Two strictly correlated electrons in a triple dot

In the continuous plane, the density ρ is a sum of normalized Gaussians ∝ exp(−a|r − R|²) with centres R on the z axis: weight 0.25 with a = 1 at z = 0, weight 1.5 with a = 0.5 at z = 2.5 and weight 0.25 with a = 2 at z = 4. At distance d the two electrons repel with 1/d. V is the least mean repulsion of any plan, a joint distribution of their positions with density ρ.

Bounds on V are rounded outwards (lower ones down, upper ones up). Percentages come from the printed numbers.

Let s be the distance from the z axis. Each electron has ⟨z⟩ = 2.375, a variance of 1.89 in z, and ⟨s²⟩ = 0.844. The mean d² is at most about 4(1.89 + 0.844), which would need a fixed centre of mass. As 1/d is falling and convex in d², V ≥ 0.302, which misses by 13% of V (in percentages, the best upper bound below stands for V). Independent electrons would repel by 0.782 (uncertified).

Putting them on opposite sides of the axis keeps ρ and maximizes d² = (z − z′)² + (s + s′)², which leaves a transport problem in the half-plane of (z, s). On a mesh, a plan that pairs cells gives an upper bound. A bilinear Kantorovich potential with u(r) + u(r′) ≤ 1/d everywhere gives V ≥ ∫ρu. Both allow for the curvature of 1/d, at most 2/d³, inside the cells, and for the density beyond the mesh.
cells | V ≥ | V ≤ | gap/V | time
18×6 | 0.307 | 0.354 | 14% | 0.2 s
30×10 | 0.3386 | 0.3484 | 2.8% | 0.5 s
48×16 | 0.34420 | 0.34705 | 0.82% | 2 s
72×24 | 0.34551 | 0.34661 | 0.32% | 14 s
108×36 | 0.34595 | 0.34642 | 0.14% | 170 s

Moving the dots, with their shapes fixed (72×24 cells):
centres | V ≥ | V ≤
0, 0.625, 1 | 0.4334 | 0.4353
0, 1.25, 2 | 0.4042 | 0.4059
0, 3.75, 6 | 0.3032 | 0.3042

The rest is uncertified, from the finest mesh. For an electron at a given z, the table has the density per unit length, the mean number to its left, its partner's mean position and distance, u on and off the axis, and half the Hartree potential on the axis, which an independent partner would give. Only the potentials' slopes are comparable.
z | per length | number to the left | partner's z | distance | u, s = 0 | u, s = 0.7 | ½v_H
−0.5 | 0.12 | 0.06 | 2.8 | 3.4 | 0.002 | −0.007 | 0.49
0 | 0.17 | 0.13 | 3.1 | 3.3 | 0.047 | 0.036 | 0.59
0.5 | 0.19 | 0.22 | 3.4 | 3.1 | 0.096 | 0.083 | 0.67
1 | 0.25 | 0.33 | 3.5 | 2.9 | 0.152 | 0.135 | 0.76
1.5 | 0.38 | 0.48 | 3.7 | 2.7 | 0.215 | 0.192 | 0.89
2 | 0.53 | 0.71 | 3.8 | 2.7 | 0.285 | 0.248 | 1.02
2.5 | 0.60 | 1.00 | 1.6 | 3.1 | 0.323 | 0.277 | 1.08
3 | 0.56 | 1.29 | 1.0 | 3.0 | 0.284 | 0.257 | 1.07
3.5 | 0.48 | 1.55 | 1.1 | 2.9 | 0.237 | 0.212 | 1.03
4 | 0.39 | 1.77 | 1.5 | 2.8 | 0.181 | 0.156 | 0.92
4.5 | 0.20 | 1.93 | 2.0 | 2.7 | 0.113 | 0.093 | 0.71

The plan has a correlation coefficient of −0.51 along the axis and −0.70 across it. Its mean d² is 8.599, against the limit of 10.9, and d has mean 2.916 and spread 0.31. With 1.43 electrons below z = 3.25, both lie on one side of it with probability 0.43; the least possible is 0.43, and independence gives 0.59.